Resonant atoms and molecules on the cross-linked ladder at filling 1

Each site of the infinite cross-linked ladder (two legs, with both diagonals in every square) holds any number of atoms a and molecules b, with n = n_a + 2n_b. A site has 2 leg bonds, 1 rung bond and 2 diagonal bonds.
H = −Σ_leg K_ij − ¼ Σ_rung K_ij − 2 Σ_diagonal K_ij + Σ u_i, with K_ij = a_i†a_j + ½b_i†b_j + h.c. and u = 30n(n − 1) − 30n_b − 15(b†a² + h.c.).
Bound e, the lowest energy per site at mean density ⟨n⟩ = 1.

Bounds and percentage ranges are rounded outwards (lower ends down, upper ends up). Gaps and other percentages come from the printed numbers.

Anderson's bound writes H as a sum of overlapping cluster Hamiltonians h, each at least its lowest level. A chemical potential handles the density: replacing u by v = u − 3.1n shifts e by −3.1. Each h conserves N = Σ n, so small N can be diagonalized (levels at or near the minimum are rounded down, to certified floors). For the tail of large N, h is bounded by a sum of one-site floors, since ±K_ij ≤ n_i + n_j, and b†a² + h.c. ≤ 4n_b + ¼n_a(n_a − 1) gives u ≥ −(285/4)n + (105/4)n².
A leg bond has h = −K₁₂ + 0.16(v₁ + v₂). On |b, 0⟩, |a, a⟩, |a², 0⟩ (symmetrized) it is [3.308, 0, −2.4√2; 0, −0.992, −2; −2.4√2, −2, 8.608]. For N = 0…6 the lowest levels are 0, −1.496, −1.5097, 0.9, 3.992, 19.077, 36.193. For whole n the floor is 4.2n² − 12.896n ≥ 20n − 64.384 on each end, so h ≥ 20N − 128.768, which is at least 11.232 from N = 7 on.
A rung bond has 1/4 times the h of a leg bond.
A diagonal bond has 2 times the h of a leg bond.
So e ≥ 3.1 − 1.5097 + 1/2 × (−0.3775) − 3.0194 ≥ −1.618.

Trial states bound e from above. The best Gutzwiller product of one-site states that was found has probabilities P(0), P(1), … ≈ 0.016, 0.968, 0.016, <0.001, … with |⟨a⟩| = 0.24 and |⟨b⟩| = 0.01. From its unrounded amplitudes, on-site energy 0.351 and hopping −0.361 give e ≤ −0.010. Products of clusters of 2 sites, holding 1/2 of the diagonal bonds, give −0.177. A pair gas starts from n = 1 everywhere, each site in its lowest state, with energy 0. Exciting a bond to the normalized first-order correction to its two sites costs Δ = 30, with matrix element τ = 1.633, 0.4082 and 3.266 on leg, rung and diagonal bonds. Let ψ be the square root of a distribution that excites disjoint bonds with weight y² each, y = 0.052, 0.013 and 0.1. As ψ ≥ 0 and no off-diagonal element of H is positive, other hops can be dropped, and a bond that is excited with probability w adds at most w(Δ − 2τ/y). The monomer–dimer recursion gives w ≥ 0.002579, 0.0001608 and 0.009607. With 1, 1/2 and 1 bonds per site that adds at most −0.426, so e ≤ −0.426. Matrix-product states of bond dimension 2, 4, 8 and 12 give −0.195, −0.429, −0.499 and −0.504.

In the table, a cluster's bonds first have equal weights within a class, each with its share of its ends. Then each u, n and bond gets its own weight. The chemical potential is optimized for every entry. Sectors up to the listed N (lower for a row's smaller clusters) are certified one by one, on symmetric states, which hold the lowest level by Perron–Frobenius. A 4-clique is four mutually bonded sites, and also counts as two triangles on one bond. Gaps from the reweighted bounds to −0.504 are relative to T = 1.11, the size of the hopping energy in the matrix-product state.
clusters | sites | N ≤ | states in the largest sector | e ≥ (equal) | e ≥ (reweighted) | gap | seconds
bonds | 2, 2, 2 | 18 | 195 | −1.618 | −1.618 | 100% | 1
pairs of adjacent bonds of one class + rung bonds | 3, 3, 2 | 11 | 458 | −1.197 | −1.175 | 60% | 1
triangles | 3 | 11 | 882 | −1.183 | −1.157 | 59% | 0.8
4-cliques | 4 | 14 | 3660 | −0.959 | −0.959 | 41% | 0.9
two triangles on one bond | 4, 4, 4 | 14 | 7656 | −0.944 | −0.910 | 37% | 7

Once averaged over the lattice's symmetries, a state has the same ⟨n⟩, ⟨u⟩ and ⟨K⟩ throughout each class, and reweighting exploits that. The optimum of the equally weighted two triangles on one bond has these uncertified averages (leaving out two clusters whose bonds' best weights are nearly 0, where any missing share lies):
part | averages | its best share of the class's u or K
α: 1 site of degree 3 | ⟨n⟩ = 1.00, ⟨u⟩ = 1.11 | 0.38
β: 1 site of degree 3 | ⟨n⟩ = 1.00, ⟨u⟩ = 0.80 | 0.15
γ: 2 sites of degree 2 | ⟨n⟩ = 1.00, ⟨u⟩ = 0.97 | 0.46
1 rung bond α–β | ⟨K⟩ = 0.39 | 0.99
2 diagonal bonds α–γ | ⟨K⟩ = 0.66 | 1.00
2 leg bonds β–γ | ⟨K⟩ = 0.54 | 0.99
After reweighting, ⟨u⟩ = 0.99 on sites, ⟨K⟩ = 0.42 on rung bonds, ⟨K⟩ = 0.63 on diagonal bonds and ⟨K⟩ = 0.58 on leg bonds. Leaving the weights of n, of u or of the bonds unoptimized gives −0.931, −0.941 or −0.943. With all weights free, also making equivalent sites agree on every P(n) up to n = 4 gives −0.905. Thus −0.905 ≤ e ≤ −0.504, and the Gutzwiller bound is too high by 44% to 81% of T.

With the hopping scaled by s, using reweighted 4-cliques:
s | e ≥ | Gutzwiller e ≤
1/4 | −0.057 | 0.000
1/2 | −0.232 | 0.000
3/4 | −0.531 | 0.000
5/4 | −1.512 | −0.251
3/2 | −2.180 | −0.704
2 | −3.804 | −1.988
As e is concave in s, the true hopping energy at s = 1 is at least (−3.804 + 0.504)/1 = −3.3 and at most (−0.504 + 0.057)/0.75 = −0.596.